Second-order bounds on the electron repulsion of HSLi

HSLi lies in the yz plane, with z pointing from S to Li and H on the +y side. It has S–H = 1.36 Å, S–Li = 2.14 Å and ∠HSLi = 94°. Ĥ is the Coulomb Hamiltonian of 8 electrons (12 more are frozen) in 7 orbitals: 6a′² 7a′² 8a′² 2a″² of Hartree–Fock (RHF) in cc-pVDZ, and the span of their 3 most occupied MP2 natural virtuals. Its rounded integrals define a finite-basis problem, not the continuum one. Energies are in Eh, with totals counted from E(RHF) = −405.603 Eh. The Fock levels are 6a′ −0.857 (74% on S), 7a′ −0.457 (66% on S), 8a′ −0.329 (94% on S), 2a″ −0.301 (92% on S), 9a′ 0.423 (50% on H), 3a″ 0.551 and 10a′ 0.598. Percentages are uncertified weights of orbitals on atoms and, below, of vectors in excitations i → a of the RHF determinant (only the largest are listed).

ψ is the lowest of 260 ¹A′ states (in Cs), and A is the electron repulsion, Σ1/r_ij over pairs of the 8 active electrons (in Eh). Operators are projected on these states. Enclose ⟨A⟩ in ψ with a width quadratic in the error of the trial states φ: Ritz vectors in the Hartree–Fock determinant's Krylov spaces. A sharp floor under the second level may be used. Bounds are rounded outwards. Widths are taken from the printed bounds; other table entries, intermediate steps and diagnostics use unrounded values.

As exceptions, shares of the width and ratios quoted in the text come from the printed numbers. The bound s on the sine of φ's angle to ψ is rounded up.

On the ¹A′ states, verified factorizations give A₋ = 9.19 ≤ A ≤ A₊ = 13.86. The second ¹A′ level (93% 8a′ → 9a′), rounded down, is β = 0.374. A verified Cholesky factorization of Ĥ − β plus a rank-one term proves that only ψ lies below it (this step needs the whole matrix, and is not timed below). Let E and a be the means in φ, r = (Ĥ − E)φ, σ = ‖r‖ and f = (A − a)φ. By Temple and Eckart, the sine of φ's angle to ψ is at most s = σ/√(σ² + (β − E)²).

For x ⊥ φ, subtracting [Ĥ, |x⟩⟨φ| − |φ⟩⟨x|] from A leaves ⟨A⟩ unchanged since ψ is an eigenstate (the hypervirial theorem). In φ, the mean becomes a′ = a − 2⟨r, x⟩ and the spread ρ = ‖f − Kx‖, where K is Ĥ − E projected off φ. Splitting ψ along and across φ then puts ⟨A⟩ between a′ ∓ 2sρ + s²(A∓ − a′ ∓ 2σ‖x‖), and solving Kx ≈ f removes the term linear in s.

Krylov 6 has E = −0.0459 and σ = 0.002624, so s = 0.002624/√(0.002624² + 0.4199²) ≈ 0.00625. It has a = 10.871750, ‖f‖ = 0.7443 and ⟨r, f⟩ = 8.90×10⁻⁵. On f, K has mean 0.85662 and root mean square 0.89682, so the best multiple is x = (0.85662/0.89682²) f = 1.07 f, with ρ = 0.7443×√(1 − (0.85662/0.89682)²) ≈ 0.220. With x minimizing ρ among m vectors f, Kf, …:
m | ms | ρ | ‖x‖ | a′ | 2sρ | lower | upper
0 | – | 0.744 | 0 | 10.871750 | 0.00930 | 10.862 | 10.882
1 | 1 | 0.220 | 0.793 | 10.871561 | 0.00275 | 10.8687 | 10.8745
2 | 4 | 0.0730 | 0.921 | 10.871516 | 0.000912 | 10.8705 | 10.8726
4 | 6 | 0.0163 | 0.950 | 10.871459 | 0.000203 | 10.87119 | 10.87178
8 | 9 | 0.00134 | 0.953 | 10.871455 | 1.67×10⁻⁵ | 10.87137 | 10.87159
16 | 13 | 6.56×10⁻⁶ | 0.953 | 10.871454 | 8.20×10⁻⁸ | 10.87138 | 10.87158

At m = 16 the bounds are 10.871454 − 8.20×10⁻⁸ − 3.91×10⁻⁵×(1.681 + 0.0050) and 10.871454 + 8.20×10⁻⁸ + 3.91×10⁻⁵×(2.989 + 0.0050). The two terms in ρ are then 0.082% of the width, against 93% at m = 0. The last x is 59% 2a″ → 3a″ and 24% 8a′ → 10a′, and its largest contributions to a′ − a are −0.00073 (8a′ → 10a′), 0.00036 (7a′ → 9a′) and 0.00013 (6a′ → 9a′).

Diagonalization gives 10.871454, from which these errors are counted. Each row uses the first m within 15% of its best width, and the last column divides its width by 0.0828, the distance from RHF's 10.9543 to the uncertified true 10.8715 (A₋ or A₊ marks a bound no better than that):
φ | dimension | σ | s | error of a | of the last a′ | width at m = 0 | m used | lower | upper | relative width
RHF | 1 | 0.260 | 0.572 | 0.083 | −0.011 | 3.6 | 4 | 10.0 | 12.1 | 25
Krylov 2 | 2 | 0.0760 | 0.180 | 0.0064 | −3.3×10⁻⁵ | 0.70 | 4 | 10.80 | 10.99 | 2.3
Krylov 4 | 4 | 0.0135 | 0.0322 | −2.3×10⁻⁵ | 3.5×10⁻⁶ | 0.11 | 8 | 10.8695 | 10.8747 | 0.063
Krylov 6 | 6 | 0.00262 | 0.00625 | 0.00030 | −2.3×10⁻⁸ | 0.020 | 16 | 10.87138 | 10.87158 | 0.0024
Krylov 8 | 8 | 0.000839 | 0.00200 | 9.4×10⁻⁵ | −6.6×10⁻⁸ | 0.0061 | 16 | 10.871447 | 10.871467 | 0.00024

From Krylov 2 to Krylov 8, s falls 90-fold, the plain width 110-fold and the corrected one 9500-fold. The RHF value, 10.9542855, is first excluded by Krylov 4, and Krylov 8 proves that correlation in this space lowers ⟨A⟩ by 0.082818 to 0.082839 Eh.

Changing ∠HSLi from 94°, with new orbitals, Krylov 8 gives:
∠HSLi | RHF | range | s | m | ρ | a′ | lower | upper
90° | 10.956 | [9.21, 13.87] | 0.0021 | 16 | 6.7×10⁻⁶ | 10.872610 | 10.872602 | 10.872623
120° | 10.939 | [8.96, 13.77] | 0.0020 | 16 | 5.8×10⁻⁶ | 10.860608 | 10.860600 | 10.860619
140° | 10.925 | [8.9, 13.49] | 0.0017 | 16 | 7.0×10⁻⁶ | 10.849425 | 10.849419 | 10.849432
160° | 10.912 | [8.94, 13.51] | 0.0011 | 16 | 7.3×10⁻⁶ | 10.8354712 | 10.8354690 | 10.8354743

So ⟨A⟩ falls at each step from 90° to 160°.